Young-diagram inequalities for an SU(3) strip with three sites, one triangle and five squares per cell

For each n ∈ ℤ, the sites aₙ, bₙ and cₙ have three states (colours), P swaps two sites, and

H = Σₙ [P(aₙ, bₙ) + P(bₙ, cₙ) + P(aₙ, cₙ) + 4 [P(aₙ, aₙ₊₁) + P(cₙ, cₙ₊₁)] + P(cₙ, aₙ₊₂)].

Bound the ground-state energy per cell, e, in exact rationals.

Bounds are rounded outwards (lower ones down, upper ones up), but values after ≈ are rounded to the nearest. The gap and percentages come from the printed bounds.

Averaged over n, let x = ⟨P(aₙ, bₙ) + P(bₙ, cₙ)⟩/2, y = ⟨P(aₙ, cₙ)⟩, z = ⟨P(aₙ, aₙ₊₁) + P(cₙ, cₙ₊₁)⟩/2 and u = ⟨P(cₙ, aₙ₊₂)⟩, so that e = 2x + y + 8z + u. A block here is two groups of sites, with one coupling inside each and one between them. The sum P(A) of all swaps in a group equals Σ(column − row) over the boxes of its Young diagram, which has at most three rows and is written by row lengths. The swaps across are P(A; B) = P(A ∪ B) − P(A) − P(B), and α⊗β → γ gives the diagrams of A, B and A ∪ B. A block's lowest level, averaged over its images under the lattice's symmetries, is a linear inequality on the means, and a linear program combines these.

Single bonds give x ≥ −1, y ≥ −1, z ≥ −1 and u ≥ −1, so e ≥ −2 − 1 − 8 − 1 = −12. Such blocks of three gain nothing in x, y, z and u alone.

Blocks of four sites:
- P(a₁, b₂, a₃; a₂) is least for [21]⊗[1] → [211], at −2 − 0 = −2, so x + 2z ≥ −2 (the last optimum had −3).
- P(c₁, a₂; c₂, a₃) is least for [11]⊗[2] → [211], at −2 + 1 − 1 = −2, tied with [2]⊗[11] → [211] and [2]⊗[2] → [22], so y + 2z + u ≥ −2 (was −4).
Then e = 2(x + 2z) + (y + 2z + u) + 2z ≥ −4 − 2 − 2 = −8. An optimal point is x = 0, y = 0, z = −1, u = 0. Such blocks of five or six gain nothing in x, y, z and u alone.

All two-group blocks of up to six among nine consecutive sites (ordered a₁, b₁, c₁, a₂, …), with 16 unknowns, stay at −8.

From above, take products of antisymmetrized blocks. A swap is −1 inside one, and between blocks its mean is the chance of equal colours. Periods of 1, 2, 3 and 4 cells were searched.
- Single sites, repeated every two cells: give colour 1 to a₁, c₂, colour 2 to b₁, a₂ and colour 3 to c₁, b₂. Then x = 0, y = 0, z = 0 and u = 0, so e ≤ 0.
- Pairs, repeated every four cells: antisymmetrize a₁a₂ in colours {1, 2}, c₁c₂ in colours {1, 2}, a₃a₄ in colours {1, 3} and c₃c₄ in colours {1, 3}; give colour 2 to b₃, b₄ and colour 3 to b₁, b₂. Then x = 0, y = 1/2, z = (−4×1 + 4×1/4)/8 = −3/8 and u = 1/4, so e ≤ −9/4 = −2.25.
- Up to three sites, repeated every three cells: antisymmetrize a₁a₂a₃ in a singlet and c₁c₂c₃ in a singlet; give colour 1 to b₁, b₂, b₃. Then x = 1/3, y = 1/3, z = (−4×1 + 2×1/3)/6 = −5/9 and u = 1/3, so e ≤ −28/9 ≈ −3.1111.

Numerically, weighted clusters of 9 sites certify e ≥ −6.955 (0.8 s for the best cluster tried), and a matrix-product state of bond dimension 32 certifies e ≤ −4.844 (4 s). The gap between the rational bounds −8 and −28/9 is 4.89, about 55% of the best upper bound's depth below the infinite-temperature energy of 4.

The matrix-product state has x = −0.070, y = 0.131, z = −0.624 and u = 0.153 (uncertified).

With coupling J on the x, y and u bonds, e = 2Jx + Jy + 8z + Ju. Other blocks then matter too:
- P(a₁, b₂, c₂, a₃; a₂) is least for [22]⊗[1] → [221], at −2 − 0 = −2, tied with [31]⊗[1] → [311], so x + y + 2z ≥ −2.
- P(c₁, a₂, b₃, a₄; a₃) is least for [22]⊗[1] → [221], at −2 − 0 = −2, tied with [31]⊗[1] → [311], so x + 2z + u ≥ −2.
- 2P(a₁, c₁; b₁) − P(a₁, c₁) is least for [11]⊗[1] → [111], at 2(−3 + 1) − (−1) = −3, tied with [2]⊗[1] → [21], so 4x − y ≥ −3.
- P(c₁, a₂, b₂, c₃, a₄; c₂) is least for [32]⊗[1] → [321], at 0 − 2 = −2, tied with [41]⊗[1] → [411], so x + y + 2z + u ≥ −2.
- P(a₁, b₁, a₃; c₁) is least for [21]⊗[1] → [211], at −2 − 0 = −2, so x + y + u ≥ −2.

J | optimal x, y, z, u | e ≥
0 to 2 | 0, 0, −1, 0 | −8
2 to 10/3 | −3/4, 0, −5/8, 0 | −5 − (3/2)J
10/3 to 16 | −1, −1, 0, 0 | −3J